Stability against breakup of charges (−1, −1, −1, +3) of masses (5, 5, 5, 1)

Four point charges move in continuous three-dimensional space, with H = Σ pᵢ²/2mᵢ + Σᵢ<ⱼ qᵢqⱼ/rᵢⱼ and ħ = 1. Particles 1 to 4 have charges −1, −1, −1, +3 and masses 5, 5, 5, 1. E is the bottom of the spectrum, at zero total momentum. No exclusion principle is imposed, as if identical particles were bosons or all had different internal states. Labels such as 14 name groups of particles. Is there a bound state, and by how much?

All bounds are rounded outwards (lower ones down, upper ones up). Percentages come from the printed numbers and, except the first trial function's, are rounded down.

By the HVZ theorem the continuum starts at the lowest breakup into two fragments. A trial energy proves binding only against lower bounds on those. A fragment with no attraction counts as 0, and a pair with attraction −g/r and ν = 1/mᵢ + 1/mⱼ has −g²/(2ν). Triples are bounded below by a verified local energy (Barta) or by their pairs. Upper bounds come from Gaussians or from their own breakups. Rounded outwards:
14, 24, 34: g = 3, ν = 1.2, energy −3.75
124, 134, 234: [−6.8822, −6.8720], at least 83% below its pair 14

The breakups, up to symmetry, are:
fragments | their charges | energy
124 + 3 | +1, −1 | [−6.8822, −6.8720]
12 + 34 | −2, +2 | −3.75
123 + 4 | −3, +3 | 0
The lowest is 124 + 3. If the lowest breakup has oppositely charged fragments, their 1/r tail binds them. Here every breakup is of that type. So the system is bound whatever a trial function gives.

A first trial function is exp(−Σ aᵢⱼrᵢⱼ²), with a₁₄ = a₂₄ = a₃₄ = 1.0 and the rest zero. Its kinetic energy is (3/2)Σaν ≈ (3/2)(3 × 1.0 × 1.2) ≈ 5.40. Each ⟨1/r⟩ is √(8/(πΩ)), where Ω is the pair's resistance in a network of conductances aᵢⱼ: Ω₁₂ = Ω₁₃ = Ω₂₃ = 2.000, Ω₁₄ = Ω₂₄ = Ω₃₄ = 1.000. The potential energy is 3 × 1.128 − 9 × 1.596 ≈ −10.98. The total, about −5.58, is 19% short of −6.8822.

Sums of such Gaussians, symmetrized and with every aᵢⱼ locally optimized as a random search adds terms, under a growing cap on their widths, give in ball arithmetic the upper bounds U. Margins are relative, and rounded down.
Gaussians | U | margin below −6.8822 | below −6.8720 (no proof) | seconds
1 | −7.72 | 12.1% | 12.3% | 0.03
3 | −8.43 | 22.4% | 22.6% | 0.09
8 | −8.53 | 23.9% | 24.1% | 0.3
20 | −8.5481 | 24.2% | 24.3% | 1.1
60 | −8.5495 | 24.2% | 24.4% | 2.6
200 | −8.5495 | 24.2% | 24.4% | 14

U first passes −6.8822 with one Gaussian. The system is bound, by at least 1.66. A separate splitting of H into triples gives E ≥ −9.035, so the binding energy is at most 2.17.

In the last trial state (⟨1/r⟩ is rounded so as to raise the energy, and ⟨r⟩ is uncertified):
pairs | qᵢqⱼ | ⟨1/r⟩ | ⟨r⟩ | ⟨r⟩ of the pair alone
12, 13, 23 | +1 | 1.7900 | 0.716 | –
14, 24, 34 | −3 | 2.4965 | 0.591 | 0.600